Proving Temple's hypothesis for ¹Σ⁺, ³Σ⁺ and ³Π in BHeH⁶⁺ (line, R = 1.5 bohr)

Two electrons move in the continuum around fixed nuclei: He, B and H lie on a line in that order, with spacing R, where R = 1.5. In atomic units Ĥ = h₁ + h₂ + 1/r₁₂, with h = −∇²/2 − 2/r_He − 5/r_B − 1/r_H. Energies omit the nuclear repulsion, 5/1.5 + 10/1.5 + 2/3 ≈ 10.667. The point group is C∞v, of whose rotations about the z axis only multiples of 45° are used to sort the states. In each of the sectors ¹Σ⁺ (totally symmetric), ³Σ⁺ and ³Π (transforming like x), the levels are E₀ ≤ E₁ ≤ …, with each multiplet counted once. How much repulsion must a bound on E₁ keep for Temple's inequality to bound E₀?

Bounds are rounded outwards (lower ones and ρ down, upper ones up). Gaps and widths come from the printed numbers, and the gaps are rounded up.

For a normalized ψ of K symmetrized correlated Gaussians, λ = ⟨Ĥ⟩ is an upper bound and r = (Ĥ − λ)ψ is the residual. If λ < ρ ≤ E₁, then (Ĥ − E₀)(Ĥ − ρ) ≥ 0, which gives Temple's E₀ ≥ λ − ‖r‖²/(ρ − λ). Even with half its kinetic energy, h is certified to stay above −30. So with T the electrons' kinetic energy and any s > 0, Ĥ + c ≥ (T + s)/2 for c = 60 + s/2. Dividing the product by Ĥ + c discounts the residual's short wavelengths, and gives the weighted bound E₀ ≥ λ − μ(ρ + c)/(ρ − λ) for a certified μ ≥ 2⟨r|(T + s)⁻¹|r⟩. Both norms are rounded up far enough to cover the rounding of λ.

The states of h below −2.24 are counted by the eigenvalues above 1 of its Birman–Schwinger kernel. Expanding that in 1518 Sturmians, with a bound on the rest, shows that eigenvalue number 16 is at most 0.963, so there are only 15: 7×σ + 3×π + δ. Gaussian orbitals |i⟩ approximate those, and 6×σ + 3×π + δ more, marked °, allow for correlation. Bounds on their residuals prove h ≥ Σ eᵢ|i⟩⟨i| − 2.24(1 − P), where P projects on all 29. These are the main ones used below, with their radius about the centre of charge, their mean inverse distance from each kind of centre (which shows where they sit) and their e:

orbital | √⟨r²⟩ | ⟨1/r_He⟩ | ⟨1/r_B⟩ | ⟨1/r_H⟩ | e
1σ | 0.392 | 0.67 | 5.00 | 0.67 | −14.504
2σ | 1.18 | 1.74 | 1.01 | 0.42 | −6.029
3σ | 1.30 | 0.48 | 1.25 | 1.09 | −5.039
1π | 1.04 | 0.64 | 1.30 | 0.59 | −4.952
4σ | 1.4 | 1.40 | 1.07 | 0.46 | −4.131
5σ | 1.9 | 0.53 | 0.76 | 1.06 | −3.176
2π | 1.7 | 0.75 | 0.70 | 0.49 | −3.157
6σ | 2.3 | 0.52 | 0.67 | 0.57 | −2.705
3π | 2.2 | 0.43 | 0.68 | 0.52 | −2.658
4π° | 1.7 | 0.66 | 0.99 | 0.54 | −1.634
9σ° | 1.8 | 0.84 | 1.00 | 0.68 | −1.330
5π° | 1.3 | 0.73 | 1.29 | 0.57 | −1.151
10σ° | 1.7 | 0.56 | 1.52 | 0.94 | −0.722
6π° | 0.88 | 0.67 | 2.90 | 0.64 | 0.430
13σ° | 0.74 | 0.79 | 6.44 | 0.71 | 5.655

Without repulsion a configuration has its bare energy, the sum of its e. A state with an electron outside P is only known to lie above −14.504 − 2.24 = −16.744, a ceiling on every bound from these orbitals. Bazley's projection restores part of the repulsion: by Cauchy–Schwarz, 1/r₁₂ is at least the operator that is (Q r₁₂ Q)⁻¹ on a set Q of configurations and 0 elsewhere, so that replacement lowers every level. A bound is set either by an eigenvalue of the matrix inside Q or by something left outside. Q starts from the lowest two configurations. Each later step adds the lowest one outside if that holds the bound down, and otherwise the one that gains most at that step. The first few give a certificate: with their bare energies D on a diagonal and a rounded matrix M ≥ Q r₁₂ Q, completing squares in D + M⁻¹ − x leaves as many negative ones as there are eigenvalues below x. That is done with the exact M⁻¹ and shown rounded, without terms under 0.0005, and rounding M and x can leave it a little below the table's row for the same configurations. The conclusions use each table's last row, and not these short certificates. Each table also shows how far below λ the two bounds on E₀ fall with that ρ, rounded up.

¹Σ⁺ has 13·14/2 (σ⊗σ) + 6·7/2 (π⊗π) + 2·3/2 (δ⊗δ) = 115 configurations. With K = 128 (14 s), λ = −26.0346347, ‖r‖² = 3.07, s = 20, c = 70 and μ = 2.72×10⁻⁶.

added to Q | its bare energy | ρ set by | ρ | ρ − λ | Temple gap | weighted gap
nothing |  | 1σ 2σ | −20.533 | 5.5016347 | 0.559 | 0.0000245
(1σ)² | −14.504 − 14.504 = −29.008 | 1σ 2σ | −20.533 | 5.5016347 | 0.559 | 0.0000245
1σ 2σ | −14.504 − 6.029 = −20.533 | Q's matrix | −19.734 | 6.3006347 | 0.488 | 0.0000217
1σ 4σ | −14.504 − 4.131 = −18.635 | Q's matrix | −19.702 | 6.3326347 | 0.485 | 0.0000217
1σ 5σ | −14.504 − 3.176 = −17.680 | Q's matrix | −19.685 | 6.3496347 | 0.484 | 0.0000216
1σ 9σ° | −14.504 − 1.330 = −15.834 | Q's matrix | −19.677 | 6.3576347 | 0.483 | 0.0000216
1σ 13σ° | −14.504 + 5.655 = −8.849 | Q's matrix | −19.668 | 6.3666347 | 0.483 | 0.0000216
all 115 |  | Q's matrix | −19.625 | 6.4096347 | 0.479 | 0.0000214

Dropping the repulsion already gives ρ > λ. For the first three, with x = −19.702:

rows of M | rows of M⁻¹, to four decimals | diagonal of D + M⁻¹ − x
0.439  −0.062  −0.071 | 2.3247  0.1534  0.1556 | −6.9813
−0.062  1.262  −0.318 | 0.1534  0.8516  0.2050 | 0.0206
−0.071  −0.318  1.374 | 0.1556  0.2050  0.7833 | 1.8503

The quadratic form is about −6.981(v₁ − 0.022v₂ − 0.022v₃)² + 1.854(v₃ + 0.112v₂)² + 0.0005v₂². Outside Q nothing is below 1σ 3σ at −19.543, so E₁ ≥ −19.702.

³Σ⁺ has 13·12/2 (σ⊗σ) + 6·5/2 (π⊗π) + 2·1/2 (δ⊗δ) = 94 configurations. With K = 256 (42 s), λ = −19.669934, ‖r‖² = 2.38, s = 20, c = 70 and μ = 6.44×10⁻⁶.

added to Q | its bare energy | ρ set by | ρ | ρ − λ | Temple gap | weighted gap
nothing |  | 1σ 3σ | −19.543 | 0.126934 | 18.8 | 0.002560
1σ 2σ | −14.504 − 6.029 = −20.533 | 1σ 3σ | −19.543 | 0.126934 | 18.8 | 0.002560
1σ 3σ | −14.504 − 5.039 = −19.543 | Q's matrix | −18.678 | 0.991934 | 2.40 | 0.000334
1σ 6σ | −14.504 − 2.705 = −17.209 | Q's matrix | −18.655 | 1.014934 | 2.35 | 0.000326
1σ 10σ° | −14.504 − 0.722 = −15.226 | Q's matrix | −18.641 | 1.028934 | 2.32 | 0.000322
1σ 5σ | −14.504 − 3.176 = −17.680 | 1σ 4σ | −18.635 | 1.034934 | 2.30 | 0.000320
1σ 4σ | −14.504 − 4.131 = −18.635 | Q's matrix | −18.627 | 1.042934 | 2.29 | 0.000318
all 94 |  | Q's matrix | −18.578 | 1.091934 | 2.18 | 0.000304

Dropping the repulsion already gives ρ > λ. For the first three, with x = −18.656:

rows of M | rows of M⁻¹, to four decimals | diagonal of D + M⁻¹ − x
1.290  −0.085  0.109 | 0.7811  0.0488  −0.0316 | −1.0959
−0.085  1.165  −0.302 | 0.0488  0.8927  0.1188 | 0.0057
0.109  −0.302  2.225 | −0.0316  0.1188  0.4671 | 1.9141

The quadratic form is about 1.914(v₃ − 0.017v₁ + 0.062v₂)² − 1.096(v₁ − 0.046v₂)² + 0.0007v₂². Outside Q nothing is below 1σ 4σ at −18.635, so E₁ ≥ −18.656, against the table's −18.655.

³Π has 13·6 (σ⊗π) + 6·2 (π⊗δ) = 90 configurations. With K = 256 (67 s), λ = −18.346493, ‖r‖² = 2.93, s = 20, c = 70 and μ = 1.40×10⁻⁵. This ψ also reaches ³Φ, which Bazley's bound puts above −16.744.

added to Q | its bare energy | ρ set by | ρ | ρ − λ | Temple gap | weighted gap
nothing |  | 1σ 2π | −17.661 | 0.685493 | 4.28 | 0.001069
1σ 1π | −14.504 − 4.952 = −19.456 | 1σ 2π | −17.661 | 0.685493 | 4.28 | 0.001069
1σ 2π | −14.504 − 3.157 = −17.661 | 1σ 3π | −17.162 | 1.184493 | 2.48 | 0.000625
1σ 3π | −14.504 − 2.658 = −17.162 | Q's matrix | −17.062 | 1.284493 | 2.29 | 0.000577
1σ 5π° | −14.504 − 1.151 = −15.655 | Q's matrix | −17.032 | 1.314493 | 2.23 | 0.000565
1σ 4π° | −14.504 − 1.634 = −16.138 | Q's matrix | −17.023 | 1.323493 | 2.22 | 0.000561
1σ 6π° | −14.504 + 0.430 = −14.074 | Q's matrix | −17.021 | 1.325493 | 2.22 | 0.000560
all 90 |  | Q's matrix | −17.012 | 1.334493 | 2.20 | 0.000556

Dropping the repulsion already gives ρ > λ. For the first three, with x = −17.063:

rows of M | rows of M⁻¹, to four decimals | diagonal of D + M⁻¹ − x
1.029  −0.116  −0.298 | 1.0212  0.0631  0.1461 | −1.3718
−0.116  1.691  0.080 | 0.0631  0.5964  −0.0141 | −0.0016
−0.298  0.080  2.049 | 0.1461  −0.0141  0.5098 | 0.4108

The quadratic form is about −1.372(v₁ − 0.046v₂ − 0.106v₃)² + 0.426(v₃ − 0.017v₂)² + 0.0011v₂². Outside Q nothing is below the ceiling at −16.744, so E₁ ≥ −17.063, against the table's −17.062.

Below, E₀ is enclosed by λ and the smallest gap. Separate Ritz calculations bound E₁ from above. The width of E₀'s enclosure is given relative to the ionization energy (the ion's ground energy, from a separate trial function, less this level's upper bound: −14.501 + 26.034 = 11.533 for ¹Σ⁺, −14.501 + 19.669 = 5.168 for ³Σ⁺, −14.501 + 18.346 = 3.845 for ³Π).

sector | leading configurations of E₀ → E₁ (uncertified) | E₀ | width | E₁ | E₁ − E₀
¹Σ⁺ | (1σ)² (98%) → 1σ 2σ (96%) | [−26.0346561, −26.0346347] | 0.00019% | [−19.625, −19.602] | [6.409, 6.433]
³Σ⁺ | 1σ 2σ (97%) → 1σ 3σ (97%) | [−19.670238, −19.669934] | 0.0059% | [−18.578, −18.559] | [1.091, 1.112]
³Π | 1σ 1π (97%) → 1σ 2π (99%) | [−18.347049, −18.346493] | 0.014% | [−17.012, −16.976] | [1.334, 1.372]

The second Ritz value of ψ's Gaussians, −19.487 in ¹Σ⁺, is above E₁ and would be a false ρ. The lowest triplet is ³Σ⁺, as the same methods give ³Π ≥ −18.347049 and at least −16.744 in every other sector.